Ground-state bootstrap of a soft mode with two components

On the whole of ℝ², with ħ = 1, H = ½(p_x² + p_y²) + V and
  V = −0.5(x² + y²) + 0.5(x² + y²)² + 0.5x²y² + 0.1(x² + y²)³ − 0.25(x³ − 3xy²).
Bound the ground energy E₀ on both sides.

Bounds, including derived ones, are rounded outwards (lower ones down, upper ones up). Widths, growth factors and percentages come from the printed numbers, and keep two significant digits.

Expanded, V = 0.1x⁶ + 0.3x⁴y² + 0.3x²y⁴ + 0.1y⁶ + 0.5x⁴ + 1.5x²y² + 0.5y⁴ − 0.25x³ + 0.75xy² − 0.5x² − 0.5y². The ground state is invariant under y → −y. The partial derivatives of V are
  V_x = 0.6x⁵ + 1.2x³y² + 0.6xy⁴ + 2x³ + 3xy² − 0.75x² + 0.75y² − x
  V_y = 0.6x⁴y + 1.2x²y³ + 0.6y⁵ + 3x²y + 2y³ + 1.5xy − y
Stationarity, ⟨[H, O]⟩ = 0, gives
  O = xp_x: ⟨p_x²⟩ = 0.6⟨x⁶⟩ + 1.2⟨x⁴y²⟩ + 0.6⟨x²y⁴⟩ + 2⟨x⁴⟩ + 3⟨x²y²⟩ − 0.75⟨x³⟩ + 0.75⟨xy²⟩ − ⟨x²⟩
  O = yp_y: ⟨p_y²⟩ = 0.6⟨x⁴y²⟩ + 1.2⟨x²y⁴⟩ + 0.6⟨y⁶⟩ + 3⟨x²y²⟩ + 2⟨y⁴⟩ + 1.5⟨xy²⟩ − ⟨y²⟩
  O = p_x: 0.6⟨x⁵⟩ + 1.2⟨x³y²⟩ + 0.6⟨xy⁴⟩ + 2⟨x³⟩ + 3⟨xy²⟩ − 0.75⟨x²⟩ + 0.75⟨y²⟩ − ⟨x⟩ = 0
So E₀ = ⟨ε⟩, with ε = 0.4x⁶ + 1.2x⁴y² + 1.2x²y⁴ + 0.4y⁶ + 1.5x⁴ + 4.5x²y² + 1.5y⁴ − 0.625x³ + 1.875xy² − x² − y².

Every state has ⟨O†O⟩ ≥ 0, and the ground state also has ⟨O†[H, O]⟩ ≥ 0, as O cannot lower its energy. For O = ∂_x + W, with a polynomial W, these are ⟨P⟩ ≥ 0 and ⟨N⟩ ≥ 0, where
  P = xV_x + W² − W_x, N = ½V_xx − 2WV_x + 0.5|∇W|², and likewise in the other variables.

From below:
  O = ∂_x + 0.115 + 0.963x − 0.199x² − 0.147y² + 0.409x³ + 0.615xy²: P₁ = 0.767281x⁶ + 1.70307x⁴y² + 0.978225x²y⁴ − 0.162782x⁵ − 0.365016x³y² − 0.18081xy⁴ + 2.827335x⁴ + 4.242996x²y² + 0.021609y⁴ − 1.039204x³ + 0.608328xy² − 1.345401x² − 0.64881y² + 0.61949x − 0.949775
  O = ∂_y + 1.06y + 0.685xy + 0.331x²y + 0.387y³: P₂ = 0.709561x⁴y² + 1.456194x²y⁴ + 0.749769y⁶ + 0.45347x³y² + 0.53019xy⁴ + 4.170945x²y² + 2.82044y⁴ + 2.9522xy² − 0.331x² − 1.0374y² − 0.685x − 1.06
  ε − 0.5P₁ − 0.5P₂ = 0.0163595x⁶ − 0.0063155x⁴y² − 0.0172095x²y⁴ + 0.0251155y⁶ + 0.081391x⁵ − 0.044227x³y² − 0.17469xy⁴ + 0.0863325x⁴ + 0.2930295x²y² + 0.0789755y⁴ − 0.105398x³ + 0.094736xy² − 0.1617995x² − 0.156895y² + 0.032755x + 1.0048875
This equals 0.934 + Σ vᵀGv, where the positive pivots of G's Gaussian elimination show that it is a sum of squares:
  v = (xy², x³, y², x², x, 1), G = [0.0542905, −0.02957275, −0.075015, −0.07418, 0.01449, 0.06052; −0.02957275, 0.0163595, 0.0403165, 0.0406955, −0.008058, −0.03307; −0.075015, 0.0403165, 0.1054955, 0.10145475, −0.020036, −0.0832965; −0.07418, 0.0406955, 0.10145475, 0.1024485, −0.019629, −0.08325; 0.01449, −0.008058, −0.020036, −0.019629, 0.0047005, 0.0163775; 0.06052, −0.03307, −0.0832965, −0.08325, 0.0163775, 0.0708875], pivots ≈ 0.054, 2.5×10⁻⁴, 6.6×10⁻⁴, 5.0×10⁻⁴, 4.8×10⁻⁴, 0.0029
  v = (y³, x²y, xy, y), G = [0.0251155, −0.03575, −0.01233, −0.01326; −0.03575, 0.05283, 0.01175, 0.01847; −0.01233, 0.01175, 0.0242, 0.006884; −0.01326, 0.01847, 0.006884, 0.009698], pivots ≈ 0.025, 0.0019, 8.2×10⁻⁴, 0.0018
Hence E₀ ≥ 0.934.

From above:
  O = ∂_x + 2.8x + 0.1y²: N₃ = −0.12x⁵y² − 0.24x³y⁴ − 0.12xy⁶ − 3.36x⁶ − 6.72x⁴y² − 3.36x²y⁴ − 0.4x³y² − 0.6xy⁴ − 9.7x⁴ − 14.85x²y² + 0.15y⁴ + 4.2x³ − 4xy² + 8.6x² + 1.52y² − 0.75x + 3.42
  O = ∂_y + 2.8y − 0.1xy: N₄ = 0.12x⁵y² + 0.24x³y⁴ + 0.12xy⁶ − 3.36x⁴y² − 6.72x²y⁴ − 3.36y⁶ + 0.6x³y² + 0.4xy⁴ + 0.3x⁴ − 14.7x²y² − 9.7y⁴ − 8.6xy² + 1.505x² + 8.605y² + 0.47x + 3.42
  −ε − 0.16N₃ − 0.16N₄ = 0.1376x⁶ + 0.4128x⁴y² + 0.4128x²y⁴ + 0.1376y⁶ − 0.032x³y² + 0.032xy⁴ + 0.004x⁴ + 0.228x²y² + 0.028y⁴ − 0.047x³ + 0.141xy² − 0.6168x² − 0.62y² + 0.0448x − 1.0944
This equals −1.64 + Σ vᵀGv:
  v = (xy², x³, y², x², x, 1), G = [0.2766, 0.0594, 0.016, −0.008, −0.0896, 0.061; 0.0594, 0.1376, −0.008, 0, −0.166, −0.0199; 0.016, −0.008, 0.342, 0.3296, 0.0095, −0.4055; −0.008, 0, 0.3296, 0.336, −0.0036, −0.412; −0.0896, −0.166, 0.0095, −0.0036, 0.2072, 0.0224; 0.061, −0.0199, −0.4055, −0.412, 0.0224, 0.5456], pivots ≈ 0.28, 0.12, 0.34, 0.015, 0.0037, 0.017
  v = (y³, x²y, y), G = [0.1376, 0.0681, −0.157; 0.0681, 0.294, −0.126; −0.157, −0.126, 0.191], pivots ≈ 0.14, 0.26, 0.0029
Hence E₀ ≤ 1.64.

Give weight 1 to x and y and weight 3 to each momentum. Both conditions, for all O up to a total weight, and stationarity, for products of two such O, form a semidefinite program in the moments. Its least and greatest ⟨H⟩ bound E₀, and its duals are checked exactly. The width between the bounds is relative to the zero-point energy, E₀ − min V ≈ 1.23.

constraints | free moments | lower | upper | width | seconds
⟨V⟩ with position moments only | 15 | −0.2176 | none | — | 0.01
weight 3, without ⟨O†[H, O]⟩ ≥ 0 | 14 | 0.939 | none | — | 0.02
weight 3 (12 operators) | 19 | 0.939 | 1.46 | 0.42 | 0.05
weight 4 (21 operators) | 34 | 1.0082 | 1.0185 | 0.0084 | 0.1
weight 5 (33 operators) | 52 | 1.01044 | 1.01101 | 4.6×10⁻⁴ | 0.3
weight 6 (51 operators) | 70 | 1.0106487 | 1.0106586 | 8.0×10⁻⁶ | 0.9
weight 7 (75 operators) | 97 | 1.01065030 | 1.01065032 | 1.6×10⁻⁸ | 3

Trial states give E₀ ≤ 1.032 (Hartree product) and E₀ ≤ 1.01065031 (44 oscillator states a variable). The bootstrap's upper bound passes the first at weight 4.

With constraints left out at weight 5, each bound's distance from the opposite end of the best interval, [1.01065030, 1.01065031], grows by the factor in brackets:

restriction | lower | upper
no O above weight 3 mixes variables | 1.0028 (×37) | 1.17 (×440)
⟨O†O⟩ only without momenta | 0.55 (×2200) | 1.14 (×360)
⟨O†[H, O]⟩ ≥ 0 only to weight 4, stationarity kept | 1.00971 (×4.5) | 1.01154 (×2.5)
⟨O†O⟩ only to weight 4 | 1.01016 (×2.3) | 1.0150 (×12)
no O of weight 5 acts on x | 1.0085 (×10) | 1.0154 (×13)

The same constraints bound other means. The further columns are uncertified.

mean of | certified at weight 5 | a loose optimum at weight 3, without ⟨O†[H, O]⟩ ≥ 0 | Hartree product state
x | [0.0024, 0.0040] | 0.024 | −0.013
x² | [0.3201, 0.3213] | 0.37 | 0.31
y² | [0.3195, 0.3208] | 0.38 | 0.31
x²y² | [0.08889, 0.08930] | 0.036 | 0.097
x⁴ | [0.2756, 0.2771] | 0.30 | 0.26
p_x² | [0.81968, 0.82043] | 0.82 | 0.83

The covariance of x² and y² is in [−0.0142, −0.0129], so they are anticorrelated. O = y − 0.1xy − 0.1x²y − 0.08y³ has zero mean, ⟨O[H, O]⟩ ≤ 0.4071 and ⟨O²⟩ ≥ 0.2644, so E₁ − E₀ ≤ 1.540 (diagonalization gives 1.530). A Gaussian with variances 0.29 and 0.29 gives E₀ ≤ 1.0676, above the best upper bound by 4.6% of the zero-point energy.